Bounds on BeHe₂⁶⁺ (line, R = 1.5 bohr) carried over from other molecules

Two electrons move in the continuum around fixed nuclei: Be, He(1) and He(2) lie on a line in that order, with spacing R, where R = 1.5. In atomic units Ĥ = h₁ + h₂ + 1/r₁₂, with h = −∇²/2 − 4/r_Be − 2/r_He(1) − 2/r_He(2). Energies omit the nuclear repulsion, 4/1.5 + 8/1.5 + 8/3 ≈ 10.667. The point group is C∞v, of whose rotations about the z axis only multiples of 45° are used to sort the states. How well do certified results for other charges and sizes bound the energy E of its lowest singlet and triplet, with no new integral?

Bounds are rounded outwards (lower ones down, upper ones up), with L/κ and its weighted sum rounded down. Percentages come from the printed numbers.

Let another molecule have the certified lower bound L, and fit on some of these centres when enlarged κ times. Scaling gives κT − ΣZ/r + 1/r₁₂ ≥ L/κ with its charges Z, where T is the kinetic energy. From a library of solved molecules of comparable charge and size, a linear program picks some, with weights w that use no more repulsion than Ĥ has (Σw ≤ 1), and leave a share t = 1 − Σwκ ≥ 0 of T. If charges totalling z are still missing, they and tT are bounded like a hydrogenic atom, which costs z²/t for singlets and 5z²/(8t) for triplets. Then E is at least Σ wL/κ less that cost. Each row names a molecule, its charges and the centres that it is put on, and κ is the first two centres' distance here over that in the molecule (rounded up if irrational).

singlets of diatomics | L | κ | Z at Be | Z at He(1) | Z at He(2) | L/κ | w
Be₂⁶⁺ (4, 4) on Be, He(2) | −18.805 | 3/2.5 = 1.2 | 4 | 0 | 4 | −15.671 | 0.5
C₂¹⁰⁺ (6, 6) on Be, He(1) | −44.857 | 1.5/1.25 = 1.2 | 6 | 6 | 0 | −37.381 | 1/3
weighted sum |  | 1 | 4 | 2 | 2 | −20.2959 | 5/6

No charge is missing, so E ≥ −20.2959.

singlets of up to three centres | L | κ | Z at Be | Z at He(1) | Z at He(2) | L/κ | w
LiHeH⁴⁺ (3, 1, 2) on Be, He(1), He(2) | −9.298 | 1.5/2 = 0.75 | 3 | 1 | 2 | −12.398 | 11/58
BeLiHe⁷⁺ (4, 2, 3) on Be, He(1), He(2) | −18.381 | 1.5/1.5 = 1 | 4 | 2 | 3 | −18.381 | 27/58
BeLiH⁶⁺ (4, 3, 1) on Be, He(1), He(2) | −18.458 | 1.5/1.5 = 1 | 4 | 3 | 1 | −18.458 | 13/58
BHe⁵⁺ (5, 2) on Be, He(1) | −25.252 | 1.5/1.25 = 1.2 | 5 | 2 | 0 | −21.044 | 5/58
NH⁶⁺ (7, 1) on Be, He(1) | −47.288 | 1.5/0.8 = 1.875 | 7 | 1 | 0 | −25.221 | 1/29
weighted sum |  | 1 | 4 | 2 | 2 | −17.7290 | 1

No charge is missing, so E ≥ −17.7290. From above, the library's best singlet trial function for this shape, that of BeLiHe⁷⁺ (4, 2, 3) on Be, He(1), He(2), with κ = 1, has T ≤ 13.429, 1/r₁₂ ≤ 2.150 and Σ1/r ≥ 7.282 at Be, 1.394 at He(1) and 0.679 at He(2), so E ≤ 13.429 + (2.150 − 4·7.282 − 2·1.394 − 2·0.679) ≤ −17.695.

triplets of diatomics | L | κ | Z at Be | Z at He(1) | Z at He(2) | L/κ | w
Be₂⁶⁺ (4, 4) on Be, He(2) | −18.805 | 3/2.5 = 1.2 | 4 | 0 | 4 | −15.671 | 0.5
C₂¹⁰⁺ (6, 6) on Be, He(1) | −44.837 | 1.5/1.25 = 1.2 | 6 | 6 | 0 | −37.365 | 1/3
weighted sum |  | 1 | 4 | 2 | 2 | −20.2905 | 5/6

No charge is missing, so E ≥ −20.2905.

triplets of up to three centres | L | κ | Z at Be | Z at He(1) | Z at He(2) | L/κ | w
LiHe₂⁵⁺ (3, 2, 2) on Be, He(1), He(2) | −10.024 | 1.5/2 = 0.75 | 3 | 2 | 2 | −13.366 | 0.4
BeLiHe⁷⁺ (4, 2, 3) on Be, He(1), He(2) | −17.266 | 1.5/1.5 = 1 | 4 | 2 | 3 | −17.266 | 0.2
BHeH⁶⁺ (5, 2, 1) on Be, He(1), He(2) | −21.508 | 1.5/1 = 1.5 | 5 | 2 | 1 | −14.339 | 0.2
BHe₂⁷⁺ (5, 2, 2) on Be, He(1), He(2) | −20.506 | 1.5/1.5 = 1 | 5 | 2 | 2 | −20.506 | 0.2
weighted sum |  | 1 | 4 | 2 | 2 | −15.7686 | 1

No charge is missing, so E ≥ −15.7686. From above, the library's best triplet trial function for this shape, that of LiHe₂⁵⁺ (3, 2, 2) on Be, He(1), He(2), with κ = 0.75, has T ≤ 6.492, 1/r₁₂ ≤ 0.470 and Σ1/r ≥ 3.473 at Be, 2.377 at He(1) and 0.903 at He(2), so E ≤ 6.492/0.75² + (0.470 − 4·3.473 − 2·2.377 − 2·0.903)/0.75 ≤ −15.101.

Solving this system directly shows the losses. In brackets is each bound's distance from the direct upper bound, relative to the ionization energy (the ion's ground energy, from a separate trial function, less this level's upper bound: −10.013 + 17.702 = 7.689 for ¹Σ⁺, −10.013 + 15.300 = 5.287 for ³Σ⁺):

spin | direct enclosure | direct, without electron repulsion | carried lower bounds | carried upper bound
singlet | [−17.7022340, −17.7021764] | −20.056 (31%) | −20.2959 (34%), −17.7290 (0.35%) | −17.695 (0.093%)
triplet | [−15.300853, −15.300636] | −15.994 (13%) | −20.2905 (94%), −15.7686 (8.9%) | −15.101 (3.8%)

The carried bounds alone put the triplet at least 1.9264 above the singlet.